Carrying a lower bound's operators from one geometry to the next: 8 electrons in 6 orbitals of oxaziridine with its N–H6 bond stretched to 1.90 Å

Oxaziridine (CH₃NO, SMILES C1NO1), with its N–H6 bond stretched from 1.02 to 1.90 Å. Bond lengths in Å: N–O 1.42. We keep 8 electrons in 6 atom-centred combinations of RHF/def2-SVP orbitals, and freeze the other 16. They are 1 = sp(N→O), 2 = sp(O→N), 3 = p(N→H6), 4 = s(H6), 5 = sp(N), 6 = p(O).

Let a_p and b_p remove an up and a down electron from orbital p, and E_pq = a_p†a_q + b_p†b_q. Then H = Σ h_pq E_pq + ½ Σ (pq|rs) (E_pq E_rs − δ_qr E_ps) is defined by these rounded integrals, with h_pq = h_qp and (pq|rs) = (qp|rs) = (rs|pq). Any others are set to zero. That can drop small repulsion integrals, apart from their mean field, which we add to h. With that and the rounding, this H is only a model of the active space. Energies are in millihartree.
h11 = −4109, h22 = −4105, h33 = −3746, h44 = −2187, h55 = −3863, h66 = −3623, h12 = −441, h13 = −52, h14 = 1, h15 = −255, h16 = −9, h23 = −3, h24 = 18, h25 = −48, h26 = −2, h34 = −25, h35 = −84, h36 = 77, h45 = −62, h46 = −3, h56 = −29
(11|11) = 870, (11|22) = 508, (11|33) = 688, (11|44) = 267, (11|55) = 661, (11|66) = 403, (22|22) = 955, (22|33) = 388, (22|44) = 208, (22|55) = 354, (22|66) = 759, (33|33) = 737, (33|44) = 311, (33|55) = 645, (33|66) = 332, (44|44) = 645, (44|55) = 267, (44|66) = 196, (55|55) = 782, (55|66) = 302, (66|66) = 786
(12|12) = 16, (13|13) = 55, (15|15) = 77, (16|16) = 3, (25|25) = 6, (26|26) = 60, (34|34) = 7, (35|35) = 93
(11|12) = 17, (11|13) = 9, (11|15) = 61, (11|23) = 3, (11|24) = −4, (11|25) = 8, (11|34) = −26, (11|36) = −3, (11|45) = 3, (11|56) = 3, (22|12) = 13, (22|13) = 9, (22|15) = 51, (22|23) = −10, (22|24) = −9, (22|25) = −39, (22|34) = −6, (22|35) = −11, (22|45) = 4, (33|13) = 14, (33|15) = 11, (33|16) = −3, (33|23) = 5, (33|25) = 13, (33|34) = −20, (33|35) = 39, (33|36) = 5, (33|45) = 3, (33|56) = 3, (44|13) = 9, (44|15) = −6, (44|16) = −5, (44|23) = 4, (44|24) = 3, (44|25) = 5, (44|26) = −7, (44|34) = −6, (44|35) = 41, (44|45) = −7, (44|46) = −5, (55|12) = −11, (55|13) = −22, (55|14) = 4, (55|15) = −11, (55|16) = 4, (55|23) = 7, (55|24) = −3, (55|25) = 27, (55|26) = 6, (55|34) = −24, (55|35) = −13, (55|36) = 8, (55|45) = 3, (55|56) = −3, (66|12) = −3, (66|13) = 6, (66|15) = 38, (66|23) = −9, (66|24) = −6, (66|25) = −32, (66|34) = −3, (66|35) = −11, (66|36) = 5, (66|45) = 3, (66|46) = 3, (66|56) = −4
(12|13) = 3, (12|15) = 12, (12|35) = −3, (12|36) = −4, (13|14) = −4, (13|15) = 6, (13|16) = −6, (13|25) = −3, (13|26) = −11, (13|35) = 26, (14|35) = −3, (15|23) = −3, (15|25) = −9, (15|26) = 4, (15|35) = −15, (15|36) = −5, (16|35) = −6, (23|26) = −4, (23|35) = 3, (25|35) = 4, (26|35) = −8, (26|56) = −4, (34|35) = 6, (35|36) = 3, (35|45) = −7, (35|56) = 4

E₀ is the lowest energy of this finite-basis H for 8 electrons with total spin 0. ⟨H⟩ is linear in the moments γ_pq = ⟨E_pq⟩ and Γ(pq|rs) = ⟨E_pq E_rs⟩ − δ_qr γ_ps, the spin-free one- and two-electron reduced density matrices (RDMs). As H is real, we can take the state to be real, with γ_pq = γ_qp and Γ(pq|rs) = Γ(rs|pq) = Γ(qp|sr). Minimizing ⟨H⟩ over all values of the moments that meet a chosen set of necessary conditions is a semidefinite program, and gives a lower bound (the variational 2-RDM method, or bootstrap).

Our operators are the excitations E_pq, the triplet excitations M_pq = √6 b_p†a_q, the singlet pairs S_pq = b_q a_p + b_p a_q, the triplet pairs T_pq = √6 a_q a_p, the hole pairs S† and T†, and c_p = √2 a_p and c†. The square roots only clear fractions. Averaging a state over all directions of its spin leaves γ and Γ unchanged, so we always do so, for trial states too. Then γ and Γ determine the averages of our operators' products. Normal ordering gives
⟨E_pq†E_rs⟩ = δ_pr γ_qs + Γ(qp|rs)
⟨M_pq†M_rs⟩ = 3δ_pr γ_qs − Γ(qp|rs) − 2Γ(qs|rp)

The N-representability conditions that we impose are:
- Sum rules, two for the number of electrons and one for the total spin: Σ γ_pp = 8, Σ_r Γ(pq|rr) = 7γ_pq and Σ_r Γ(pr|rq) = −2γ_pq.
- Box bounds: 0 ≤ γ_pp ≤ 2, 0 ≤ Γ(pp|qq) ≤ 4, and any other γ is within ±1 and Γ within ±2.
- ⟨A†A⟩ ≥ 0 for each single operator A above.
- The square O†O has ⟨O†O⟩ ≥ 0 for every real combination O of the operators in a chosen basis, so that their moment matrix ⟨A†B⟩ is positive semidefinite. It has a block for each type of operator, and the constant 1 counts as type E. Complete blocks give the P (S, T), Q (S†, T†) and G (E, M) conditions.

This H is small enough to diagonalize, so we do that first. To make a trial state, we take the main kets of the exact lowest state, and optimize and round their amplitudes. This trial state, which we don't normalize, gives an upper bound. In its kets, pq creates the singlet pair a_p†b_q† + a_q†b_p†, and pp creates a_p†b_p†.
ψ = 50|12 34 55 66⟩ + 46|22 34 55 66⟩ + 33|11 34 55 66⟩ + 23|12 33 55 66⟩ + 23|22 33 55 66⟩ + 22|12 44 55 66⟩ + 19|22 33 46 55⟩ + 18|11 44 55 66⟩ + 17|22 44 55 66⟩ + 14|11 33 55 66⟩ + 13|12 33 46 55⟩ − 8|22 36 44 55⟩ + 6|11 33 46 55⟩ − 6|12 36 44 55⟩ − 5|12 33 45 66⟩ − 5|22 33 45 66⟩ − 3|11 22 34 66⟩ − 3|11 33 45 66⟩ − 3|11 36 44 55⟩ − 3|12 33 44 66⟩ + 3|13 24 55 66⟩ − 2|11 22 34 55⟩ − 2|11 25 34 66⟩ − 2|11 33 44 66⟩ + 2|15 22 33 46⟩ − 2|22 33 44 66⟩ − |11 25 33 46⟩ − |12 35 44 66⟩ − |22 35 44 66⟩ + |23 44 55 66⟩
Its energy is U ≈ −17849.384, and its correlation energy, counted from the determinant of its most occupied natural orbitals, is 105. The orbitals hold 0.85, 1.15, 1.09, 1.01, 1.99 and 1.92 electrons, each rounded separately. By the gap we mean U minus the lower bound, and by a gain or loss a rise or fall of the lower bound. We also solve with complete blocks beforehand, and use that bound and E₀ to judge our progress and decide when to stop.

We start from 36 operators, and add 2 by a quick search that, after each solve, takes the candidate with the highest estimated gain per operator. That gives this basis:
Complete blocks: S†, T†
Block M: M41, M42
The bound is then −18000.8.

At each step we look for single operators or small groups that would rule out the current minimizer, and shortlist them, mainly by cheap estimates that use ψ. We try each candidate by solving again, and keep the one that raises the bound most per operator. Those that we show or work through are picked afterwards: the winner, and a sample that favours large gains and violations. Choices are made before rounding, and ties or very near ties are broken arbitrarily. Gains, losses and computed bounds follow from the rounded gaps, so a very small gain or loss shows as zero. Moments, matrix entries, weights and other diagnostics are each rounded from unrounded values, so they can disagree in the last digits, or show as zero when small. Numbers are computed in floating point unless they are called proved. Proved bounds are rounded outwards, and the windows between them come from the printed numbers, as do percentages. By the minimizer we mean the optimal moments, taken near their analytic centre if they aren't unique.

In tables, O combines the new operators, and perhaps some already in the basis, so that its square has a negative average at the minimizer.

Step 1, showing only what we keep:
step | gap | add | O | ⟨O†O⟩ | in ψ | gain
1 | 151.4 | M23 | M23 − M41 + 0.7 M42 | −3.9 | 1.4 | 9.2

The dual solution is a certificate: it writes ⟨H⟩ as the bound plus nonnegative terms, such as weighted squares. A term's slack is its value in ψ, so the slacks add up to the gap and show where the bound, or ψ, falls short. In a tight certificate, an operator's square can therefore have a large weight only if the operator nearly annihilates ψ. A certificate's split into squares isn't unique, so squares that we quote in different places can come from different splits.

Step 2. The gap is 142.2. We try 30 candidates, and show 6.
Slack in each block or other part of the certificate, leaving out any that rounds to zero: M 4, S† 82, T† 56.
The off-diagonal moments that lower the minimizer's energy most, relative to ψ, are Γ(35|44) = −0.18 (0.07 in ψ; coefficient 82 in ⟨H⟩, counting every term with this moment), Γ(15|22) = −0.12 (0.04 in ψ; coefficient 102 in ⟨H⟩), γ13 = 0.14 (0.00 in ψ; coefficient −104 in ⟨H⟩) and Γ(13|55) = 0.27 (0.01 in ψ; coefficient −44 in ⟨H⟩).
Gains from some candidates: M24 → 2.7; M32 and M62 → 9.8; M54 → 0.4; M56 → 0.3; S33, S34 and S44 → 14.2; S34 and S44 → 5.9.
A larger group can help where its members can't. So when progress is slow, we may also add many of a block's operators at once, and repeatedly drop those that the certificate needs least. Of the groups along the way that are small enough for one step (never over 14) and keep over 15% of the gain that the pruning starts with, we take the one that gains most per operator. Blocks that are hardly violated or lack fewer than four operators are left out. A dash means that the operators added gain too little to be worth pruning, or that pruning left no such group.
block | lowest eigenvalue if complete | missing operators | gain from all | group left by pruning | its gain | per operator
E | −0.89 | 37 | 131.7 | 1, E12, E21, E22, E34, E43, E44, E66 | 83.7 | 10.5
M | −1.3 | 33 | 55.0 | M11, M12, M14, M34, M54 | 23.7 | 4.7
S | −0.86 | 21 | 44.3 | S12, S13, S22, S23, S33, S34, S44, S45 | 31.1 | 3.9
We keep the constant, E12, E21, E22, E34, E43, E44 and E66.

If a square averages to −v at the minimizer, forcing it up to zero should raise the bound by about kv²/2, where k is its stiffness. A new operator often gains more than that, since it allows other squares too. One extra solve gives the stiffness of every square: 1/k = gᵀ(∇²Φ)⁻¹g, where g is the gradient of that average with respect to the independent moments, and Φ = −μ Σ log det is the interior-point solver's barrier, summed over the blocks and scalar inequalities, at the central path's point with μ = gap/200.

Step 3. The gap is 58.5. We try 30 candidates, and show 14.
Slack by part: E 8, M 1, S† 39, T† 11.
Terms with most slack, taking at most one from each block: the square of S25† − 0.92 S55† − 0.63 S11† − 0.61 S33† + … with weight 29 has 19; the square of T35† − 0.97 T16† + 0.9 T46† + 0.72 T56† + … with weight 14 has 6; the square of E22 + 0.6 E66 + 0.4 E12 − 2.74 + … with weight 439 has 6.
(a) The minimizer has Γ(13|44) = −0.26 (0.01 in ψ; coefficient 18 in ⟨H⟩) and Γ(23|44) = 0.29 (0.00 in ψ; coefficient 8 in ⟨H⟩). For A = M41, B = M43 and C = M42,
⟨A†A⟩ = 3γ11 − 2Γ(11|44) − Γ(14|41) = 1.11
⟨A†B⟩ = 3γ13 − 2Γ(13|44) − Γ(14|43) = 1.09, ⟨B†B⟩ = 3γ33 − 2Γ(33|44) − Γ(34|43) = 0.90
⟨A†C⟩ = 3γ12 − 2Γ(12|44) − Γ(14|42) = 1.38, ⟨B†C⟩ = 3γ23 − 2Γ(23|44) − Γ(24|43) = −0.80, ⟨C†C⟩ = 3γ22 − 2Γ(22|44) − Γ(24|42) = 1.79
So O = A − 0.9B − 0.8C has ⟨O†O⟩ = −2.3, against 0.67 in ψ.
Adding M43 would give the enlarged matrix the lowest eigenvalue −1.0, whose eigenvector's square has stiffness 7.2, which suggests a gain of 3.6. It gains 3.2.
(b) The minimizer has Γ(15|22) = −0.12 (0.04 in ψ; coefficient 102 in ⟨H⟩) and Γ(15|44) = 0.10 (0.03 in ψ; coefficient −12 in ⟨H⟩). For A = E51, B = E44, C = E22 and D = E43,
⟨A†A⟩ = γ11 + Γ(15|51) = 0.018
⟨A†B⟩ = Γ(15|44) = 0.105, ⟨B†B⟩ = γ44 + Γ(44|44) = 1.22
⟨A†C⟩ = Γ(15|22) = −0.12, ⟨B†C⟩ = Γ(22|44) = 1.21, ⟨C†C⟩ = γ22 + Γ(22|22) = 1.79
⟨A†D⟩ = Γ(15|43) = −0.04, ⟨B†D⟩ = γ34 + Γ(34|44) = 1.05, ⟨C†D⟩ = Γ(22|34) = 0.77, ⟨D†D⟩ = γ33 + Γ(34|43) = 1.63
So O = A − 0.6B + 0.3C + 0.2D has ⟨O†O⟩ = −0.13, against 0.077 in ψ.
Adding E51 would give eigenvalue −0.13 and stiffness 550, so we expect 4.6. It gains 9.7.
Gains from other candidates: E11 → 8.0; E23, E31 and E32 → 8.6; E31 and E32 → 7.0; E32 → 4.3; E42 → 3.2; E63 → 8.5; M11 and M12 → 4.4; M11 and M22 → 6.1; M12 and M21 → 6.9; M46 → 1.7; M53 → 1.1; S11, S13 and S23 → 4.6.
We keep E51, which moves an electron from sp(N→O) to sp(N). Since E51 puts an electron into the nearly full sp(N), it nearly annihilates ψ, and its square averages to only 0.0087 there. The new certificate has E51 in the square of E22 + 0.56 E66 + 0.27 E51 − 2.25 + …, with weight 371, and its cross terms with E51 supply −450 of the coefficient −510 of γ15 in ⟨H⟩.

Steps 4 to 11, showing only what we keep:
step | gap | add | O | ⟨O†O⟩ | in ψ | gain
4 | 48.8 | E63 | E63 − 0.7 E44 + 0.6 E22 − 0.4 E21 + 0.4 E43 + 0.2 E66 | −0.056 | 0.085 | 7.3
5 | 41.5 | E23 | E23 + 0.9 E22 − 0.8 E44 − 0.7 E21 + 0.5 E43 | −0.91 | 0.63 | 4.6
6 | 36.9 | E45 | E44 − 0.53 E22 − 0.36 E12 − 0.3 E43 + 0.22 E34 − 0.17 E45 | −0.0057 | 0.037 | 4.1
7 | 32.8 | E25 | E51 + 0.3 E22 + 0.22 E66 + 0.14 E12 − 0.1 E25 − 0.9 | −0.0059 | 0.015 | 1.9
8 | 30.9 | M31 | M42 + 0.8 M31 − 0.7 M41 + 0.4 M23 | −0.46 | 0.65 | 1.8
9 | 29.11 | E11 | E11 + 0.9 E21 − 0.6 E22 − 0.4 E12 + 0.3 E63 − 0.3 E66 | −0.022 | 0.011 | 1.58
10 | 27.53 | M14, M32 | M31 + 0.8 M23 − 0.8 M32 + 0.7 M14 | −1.3 | 0.67 | 3.59
11 | 23.94 | E31, E62 | E62 − 0.6 E31 + 0.3 E23 | −0.084 | 0.062 | 2.98

With 20 operators added, the gap is 20.96. We stop here, and accept this gap against the 7.39 that complete blocks would leave. We try removing each operator in turn, but drop none.

The sum-of-squares certificate for the conditions that we chose, rounded to rational numbers and verified in exact arithmetic, proves E₀ ≥ −17870.35. These are some of its main squares:
weight | operator | slack
368 | E22 + 0.55 E66 − 0.5 E21 − 2.22 + … | 2.0
323 | E44 − 0.25 E43 + 0.23 E34 − 1.54 + … | 2.3
135 | T26† − 0.32 T23† + 0.15 T16† − 0.12 T13† + … | 0.2
7.7 | M31 − 0.85 M32 + 0.32 M23 + 0.25 M42 + … | 1.3
The operator E22 − 1.2 E21 takes an electron from the antibonding combination of sp(O→N) and sp(N→O), φ2 − 1.2φ1 (where φ_p is orbital p), which holds only 0.03 electrons. So its square averages to only 0.12 in ψ, against 1.7 for E22 alone.
The operator T23† + 0.9 T13† puts an electron into the bonding combination of sp(O→N) and sp(N→O), φ2 + 0.9φ1, which already holds 1.97 electrons. So its square averages to only 0.067 in ψ, against 1.2 for T23† alone.
The operator M31 − 0.9 M32 takes an electron from the antibonding combination of sp(N→O) and sp(O→N), φ1 − 0.9φ2, which holds only 0.03 electrons. So its square averages to only 0.071 in ψ, against 1.3 for M31 alone.

With the trial state, we have proved −17870.35 ≤ E₀ ≤ −17849.38, a window of 20.97, or 20% of ψ's correlation energy. Our earlier diagonalization gave E₀ ≈ −17853.14, so the lower bound is off by 17.21 and the upper by 3.76.

The next geometry: 8 electrons in 6 orbitals of oxaziridine with its N–H6 bond stretched to 1.35 Å. The orbitals are now 1 = sp(N→O), 2 = sp(O→N), 3 = sp(N→H6), 4 = s(H6), 5 = sp(N), 6 = p(O). We number each geometry's orbitals to match the last as well as we can, by their names, integrals and mean-field density, and carry each operator over by those numbers. H now has these integrals:
h11 = −4220, h22 = −4158, h33 = −4014, h44 = −2588, h55 = −3885, h66 = −3676, h12 = −430, h13 = −125, h14 = −45, h15 = −218, h16 = −5, h23 = −35, h24 = 2, h25 = −37, h34 = −197, h35 = −128, h36 = 65, h45 = −120, h46 = −3, h56 = −46
(11|11) = 868, (11|22) = 506, (11|33) = 717, (11|44) = 343, (11|55) = 658, (11|66) = 402, (22|22) = 952, (22|33) = 390, (22|44) = 247, (22|55) = 357, (22|66) = 758, (33|33) = 855, (33|44) = 433, (33|55) = 639, (33|66) = 331, (44|44) = 728, (44|55) = 322, (44|66) = 229, (55|55) = 784, (55|66) = 306, (66|66) = 787
(12|12) = 15, (13|13) = 64, (15|15) = 72, (25|25) = 5, (26|26) = 59, (34|34) = 13, (35|35) = 66, (45|45) = 4
(11|12) = 16, (11|13) = 23, (11|14) = 10, (11|15) = 55, (11|23) = 5, (11|24) = −4, (11|25) = 7, (11|34) = −24, (11|45) = 14, (11|56) = 4, (22|12) = 12, (22|13) = 23, (22|14) = 8, (22|15) = 46, (22|23) = −14, (22|24) = −10, (22|25) = −35, (22|34) = −4, (22|35) = −16, (22|45) = 7, (33|12) = −5, (33|13) = 24, (33|14) = 5, (33|15) = −5, (33|16) = −6, (33|23) = 8, (33|25) = 14, (33|26) = −6, (33|34) = −8, (33|35) = 55, (33|36) = 12, (33|45) = 6, (33|56) = 4, (44|13) = 12, (44|14) = −4, (44|15) = −12, (44|16) = −7, (44|23) = 6, (44|25) = 6, (44|26) = −9, (44|34) = 15, (44|35) = 41, (44|45) = −21, (55|12) = −10, (55|13) = −34, (55|14) = 10, (55|15) = 4, (55|16) = 5, (55|23) = 11, (55|25) = 23, (55|26) = 8, (55|34) = −24, (55|36) = 7, (55|45) = 19, (55|56) = −4, (66|12) = −4, (66|13) = 16, (66|14) = 7, (66|15) = 34, (66|23) = −12, (66|24) = −7, (66|25) = −29, (66|35) = −15, (66|45) = 5, (66|56) = −5
(12|13) = 7, (12|15) = 11, (12|35) = −5, (12|36) = −4, (13|14) = −4, (13|15) = 12, (13|16) = −5, (13|25) = −5, (13|26) = −10, (13|34) = 4, (13|35) = 8, (13|45) = −4, (14|15) = 4, (14|35) = −4, (15|16) = 4, (15|23) = −4, (15|25) = −8, (15|26) = 6, (15|34) = −4, (15|35) = −22, (15|36) = −4, (15|45) = 4, (16|35) = −4, (23|26) = −4, (23|35) = 4, (25|35) = 6, (26|35) = −4, (34|35) = 7, (35|36) = 4, (35|45) = −9

As before, we first diagonalize H, solve with complete blocks, and make a trial state:
ψ = 50|12 34 55 66⟩ + 45|22 34 55 66⟩ + 43|22 33 55 66⟩ + 41|12 33 55 66⟩ + 34|11 34 55 66⟩ + 28|12 44 55 66⟩ + 26|11 33 55 66⟩ + 23|22 44 55 66⟩ + 22|11 44 55 66⟩ + 11|22 33 46 55⟩ + 8|12 33 46 55⟩ − 6|22 36 44 55⟩ − 5|12 36 44 55⟩ − 5|24 33 55 66⟩ + 4|11 33 46 55⟩ − 3|11 22 33 66⟩ − 3|11 22 34 66⟩ − 3|11 36 44 55⟩ − 3|12 33 44 66⟩ − 3|14 33 55 66⟩ + 3|23 44 55 66⟩ − 2|11 33 44 66⟩ − 2|12 33 45 66⟩ − 2|12 35 44 66⟩ + 2|13 24 55 66⟩ + 2|13 44 55 66⟩ − 2|22 33 44 66⟩ − 2|22 33 45 66⟩ − |11 22 34 55⟩ − |11 22 44 66⟩ + |11 24 33 66⟩ − |11 25 34 66⟩ − |11 33 45 66⟩ − |11 35 44 66⟩ − |14 22 33 66⟩ − |15 22 34 66⟩ − |22 35 44 66⟩
Its energy is U ≈ −18605.869, and its correlation energy, counted from the determinant of its most occupied natural orbitals, is 62. The orbitals hold 0.87, 1.13, 1.16, 0.88, 1.99 and 1.97 electrons.

With the same 58 operators, the bound is −18627.73 and the gap is 21.86. This is what removing some of them would lose, for the last H and for this one:
operator | loss before | loss now
E51 | 6.23 | 5.07
E63 | 3.89 | 2.64
S14† | 11.8 | 79.1
S45† | 40.9 | 71.7
S46† | 49.2 | 19.4
T26† | 7.49 | 7.87
T46† | 7.55 | 1.93

Step 1. The gap is 21.86. We try 29 candidates, and show 9.
Slack by part: E 3.9, M 1.9, S† 15.0, T† 1.1.
Terms with most slack: the square of S55† − 0.79 S24† + 0.76 S35† + 0.68 S15† + … with weight 31 has 6; the square of E44 + 0.79 E22 + 0.58 E66 − 2.84 + … with weight 282 has 1.8.
Off the diagonal, the energy is lowered most by Γ(13|13) = −0.07 (0.00 in ψ; coefficient 64 in ⟨H⟩), Γ(35|44) = −0.04 (0.00 in ψ; coefficient 82 in ⟨H⟩) and Γ(13|31) = −0.54 (−0.51 in ψ; coefficient 64 in ⟨H⟩).
add | lowest eigenvector of the enlarged matrix | eigenvalue −v | eigenvector's square in ψ | k | kv²/2 | gain
E41, E42, E54 | 0.5 E41 − 0.5 E42 − 0.3 E44 + 0.3 E11 + … | −0.14 | 0.037 | 180 | 1.8 | 4.01
E52 | 0.6 E52 − 0.4 E51 − 0.3 E44 − 0.3 E62 + … | −0.0086 | 0.0026 | 5800 | 0.21 | 0.54
E53 | 0.7 E53 + 0.5 E44 − 0.3 E22 − 0.3 E11 + … | −0.057 | 0.019 | 1100 | 1.8 | 2.80
M11, M22, M24 | 0.4 M24 − 0.4 M41 + 0.4 M42 + 0.4 M11 + … | −0.40 | 0.049 | 25 | 2.0 | 2.50
M12 | 0.5 M41 + 0.5 M23 + 0.4 M14 + 0.2 M12 + … | −0.041 | 0.12 | 270 | 0.23 | 0.37
M13 | 0.5 M13 + 0.4 M41 − 0.4 M31 + 0.4 M23 + … | −0.22 | 0.070 | 58 | 1.4 | 1.24
M24 | 0.6 M24 + 0.4 M31 + 0.4 M42 − 0.4 M41 + … | −0.26 | 0.054 | 40 | 1.4 | 1.05
M26 | 0.5 M31 + 0.5 M23 + 0.5 M14 + 0.1 M26 + … | −0.024 | 0.083 | 580 | 0.17 | 0.26
M44 | 0.6 M41 − 0.6 M42 + 0.3 M23 + 0.1 M44 + … | −0.036 | 0.13 | 170 | 0.11 | 0.23
We keep E53, which moves an electron from sp(N→H6) to sp(N). Since E53 puts an electron into the nearly full sp(N), it nearly annihilates ψ, and its square averages to only 0.0065 there. The new certificate has E53 in the square of E44 + 0.65 E53 + 0.43 E34 − 1.56 + …, with weight 105, and its cross terms with E53 supply −214 of the coefficient −256 of γ35 in ⟨H⟩.

Step 2. The gap is 19.06. We try 30 candidates, and show 8.
add | eigenvector | −v | in ψ | k | kv²/2 | gain
E14 | 0.5 E44 − 0.4 E14 − 0.4 E11 − 0.3 E23 + … | −0.068 | 0.051 | 190 | 0.44 | 1.33
E24 | 0.5 E24 + 0.5 E44 − 0.4 E11 − 0.3 E23 + … | −0.086 | 0.039 | 200 | 0.74 | 1.31
E41, E42 | 0.5 E41 − 0.5 E42 + 0.3 E11 − 0.3 E44 + … | −0.14 | 0.036 | 110 | 1.1 | 1.90
M12 | 0.6 M41 − 0.5 M42 + 0.4 M23 + 0.2 M12 + … | −0.045 | 0.11 | 330 | 0.33 | 0.44
M13 | 0.5 M13 + 0.4 M41 − 0.4 M31 − 0.4 M42 + … | −0.22 | 0.071 | 72 | 1.7 | 1.44
M24 | 0.6 M24 + 0.4 M42 + 0.4 M31 − 0.4 M41 + … | −0.23 | 0.051 | 58 | 1.5 | 1.12
M33 | 0.6 M41 − 0.6 M42 + 0.4 M23 + 0.09 M33 + … | −0.014 | 0.080 | 540 | 0.05 | 0.13
M43 | 0.5 M23 + 0.5 M31 + 0.4 M14 − 0.2 M43 + … | −0.036 | 0.11 | 400 | 0.26 | 0.36
We keep M13, which moves an electron from sp(N→H6) to sp(N→O) and flips its spin. The operator M13 − 1.2 M14 takes an electron from the antibonding combination of sp(N→H6) and s(H6), φ3 − 1.2φ4, which holds only 0.10 electrons. So its square averages to only 0.42 in ψ, against 2.0 for M13 alone. The new certificate has M13 in the square of M31 − 0.8 M32 + 0.4 M42 − 0.33 M13 + 0.28 M14 + …, with weight 9.4, and its cross terms with M13 supply 19 of the coefficient 64 of Γ(13|13) in ⟨H⟩.

Step 3. The gap is 17.62. We try 30 candidates, and show 7.
(a) The minimizer has Γ(11|14) = −0.06 (−0.01 in ψ; coefficient 20 in ⟨H⟩) and Γ(12|24) = −0.08 (−0.03 in ψ; coefficient 0 in ⟨H⟩). For A = M11, B = M22 and C = M41,
⟨A†A⟩ = 3γ11 − 3Γ(11|11) = 1.80
⟨A†B⟩ = −Γ(11|22) − 2Γ(12|21) = −1.812, ⟨B†B⟩ = 3γ22 − 3Γ(22|22) = 1.83
⟨A†C⟩ = −3Γ(11|14) = 0.17, ⟨B†C⟩ = −2Γ(12|24) − Γ(14|22) = 0.23, ⟨C†C⟩ = 3γ11 − 2Γ(11|44) − Γ(14|41) = 1.37
So O = A + B − 0.3C has ⟨O†O⟩ = −0.11, against 0.073 in ψ.
Adding M11 and M22 would give eigenvalue −0.33 and stiffness 20, so we expect 1.1. They gain 1.28, and separately they gain 0.18 and 0.25.
(b) The minimizer has Γ(24|34) = 0.06 (−0.02 in ψ; coefficient 0 in ⟨H⟩) and Γ(24|44) = −0.08 (−0.02 in ψ; coefficient 0 in ⟨H⟩). For A = E24, B = E44, C = E23 and D = E43,
⟨A†A⟩ = γ44 + Γ(24|42) = 0.343
⟨A†B⟩ = Γ(24|44) = −0.076, ⟨B†B⟩ = γ44 + Γ(44|44) = 1.085
⟨A†C⟩ = γ34 + Γ(23|42) = 0.372, ⟨B†C⟩ = Γ(23|44) = 0.061, ⟨C†C⟩ = γ33 + Γ(23|32) = 0.549
⟨A†D⟩ = Γ(24|34) = 0.065, ⟨B†D⟩ = γ34 + Γ(34|44) = 1.274, ⟨C†D⟩ = Γ(23|34) = 0.038, ⟨D†D⟩ = γ33 + Γ(34|43) = 1.764
So O = A + 0.8B − 0.7C − 0.6D has ⟨O†O⟩ = −0.038, against 0.17 in ψ.
Adding E24 would give eigenvalue −0.082 and stiffness 210, so we expect 0.71. It gains 1.22.
Gains from other candidates: E33, E41 and E42 → 2.99; E41 → 1.12; M11 and M12 → 1.20; M11, M21 and M22 → 2.01; M43 → 0.17.
We keep E24, which moves an electron from s(H6) to sp(O→N). The operator E24 − 0.9 E23 takes an electron from the antibonding combination of s(H6) and sp(N→H6), φ4 − 0.9φ3, which holds only 0.10 electrons. So its square averages to only 0.082 in ψ, against 0.38 for E24 alone.

Step 4. The gap is 16.40. We try 30 candidates, and show 8.
add | eigenvector | −v | in ψ | k | kv²/2 | gain
E16 | 0.6 E62 + 0.4 E53 − 0.3 E44 − 0.06 E16 + … | −0.0036 | 0.0064 | 6500 | 0.04 | 0.19
E26 | 0.5 E62 + 0.5 E53 − 0.4 E44 + 0.07 E26 + … | −0.0036 | 0.0069 | 6600 | 0.04 | 0.19
E33 | 0.6 E33 − 0.4 E34 − 0.4 E44 − 0.3 E22 + … | −0.014 | 0.0042 | 6300 | 0.62 | 1.17
E41, E42 | 0.6 E41 − 0.4 E62 − 0.4 E42 + 0.3 E24 + … | −0.019 | 0.018 | 1800 | 0.32 | 0.78
M24 | 0.6 M41 − 0.5 M42 − 0.5 M24 + 0.4 M23 + … | −0.046 | 0.072 | 160 | 0.17 | 0.16
M26 | 0.5 M14 − 0.4 M32 + 0.4 M31 + 0.1 M26 + … | −0.033 | 0.077 | 390 | 0.21 | 0.26
M34, M44 | 0.7 M34 + 0.4 M44 + 0.3 M31 − 0.3 M41 + … | −0.073 | 0.031 | 52 | 0.14 | 1.32
M53 | 0.5 M31 − 0.5 M53 − 0.4 M32 − 0.4 M41 + … | −0.012 | 0.059 | 100 | 0.01 | 0.06
We keep E33, which counts the electrons in sp(N→H6). The new certificate has E33 in the square of E44 + 0.58 E22 − 0.36 E33 − 1.71 + …, with weight 155.

Step 5. The gap is 15.23. We try 30 candidates, and show 6.
Slack by part: E 3.0, M 2.0, S† 9.3, T† 0.9.
Terms with most slack: the square of S24† − 0.79 S55† − 0.77 S15† − 0.71 S13† + … with weight 32 has 3.4; the square of E22 − 0.61 E44 − 0.57 E21 − 0.69 + … with weight 200 has 1.6; the square of M31 − 0.74 M32 + 0.59 M42 − 0.52 M41 + … with weight 8.7 has 1.5.
Off the diagonal, the energy is lowered most by Γ(13|13) = −0.06 (0.00 in ψ; coefficient 64 in ⟨H⟩), Γ(13|31) = −0.56 (−0.51 in ψ; coefficient 64 in ⟨H⟩), γ13 = 0.047 (0.036 in ψ; coefficient −250 in ⟨H⟩) and γ15 = 0.006 (0.001 in ψ; coefficient −436 in ⟨H⟩).
add | eigenvector | −v | in ψ | k | kv²/2 | gain
E32, E41, E42 | 0.6 E31 − 0.5 E32 − 0.4 E42 + 0.4 E41 + … | −0.041 | 0.0085 | 1900 | 1.6 | 2.43
E41 | 0.5 E31 + 0.4 E51 + 0.4 E41 − 0.3 E53 + … | −0.0095 | 0.014 | 5400 | 0.24 | 0.47
E61 | 0.7 E61 + 0.4 E22 + 0.3 E11 − 0.3 E33 + … | −0.0069 | 0.0094 | 920 | 0.02 | 0.06
M16 | 0.5 M14 + 0.4 M31 − 0.4 M13 − 0.1 M16 + … | −0.032 | 0.068 | 480 | 0.25 | 0.28
M21, M22 | 0.6 M21 + 0.5 M41 − 0.4 M42 − 0.4 M22 + … | −0.075 | 0.040 | 130 | 0.37 | 0.38
M26 | 0.5 M14 + 0.4 M31 − 0.4 M13 + 0.1 M26 + … | −0.034 | 0.068 | 500 | 0.29 | 0.30
We keep E32, E41 and E42. The new certificate has E42 in the square of E31 − 0.84 E53 − 0.59 E42 − 0.99 + …, with weight 24.

With 7 operators added, the gap is 12.80. We stop here, and accept this gap against the 4.94 that complete blocks would leave. We try removing each operator in turn, and drop M14, which adds little. The gap is then 12.95.

The sum-of-squares certificate for the conditions that we chose, rounded to rational numbers and verified in exact arithmetic, proves E₀ ≥ −18618.82. These are some of its main squares:
weight | operator | slack
278 | E22 − 0.58 E21 + 0.43 E12 − 1.23 + … | 1.4
242 | E44 + 0.51 E34 − 0.38 E43 − 0.98 + … | 1.0
34 | E31 − 0.68 E32 − 0.47 E62 − 1.18 + … | 0.6
8.9 | M31 + 0.98 M42 − 0.95 M41 − 0.71 M32 + … | 2.3

With the trial state, we have proved −18618.82 ≤ E₀ ≤ −18605.86, a window of 12.96, or 21% of ψ's correlation energy. Our earlier diagonalization gave E₀ ≈ −18608.15, so the lower bound is off by 10.67 and the upper by 2.29.

Here is a summary, with the gap that each H has if we give it the final basis, or complete blocks:
N–H6 in Å | gap at first | added | dropped | kept | gap then | with the final basis | with complete blocks
1.9 | 151.4 | 20 | 0 | 58 | 20.96 | 14.68 | 7.39
1.35 | 21.86 | 7 | 1 | 64 | 12.95 | 12.95 | 4.94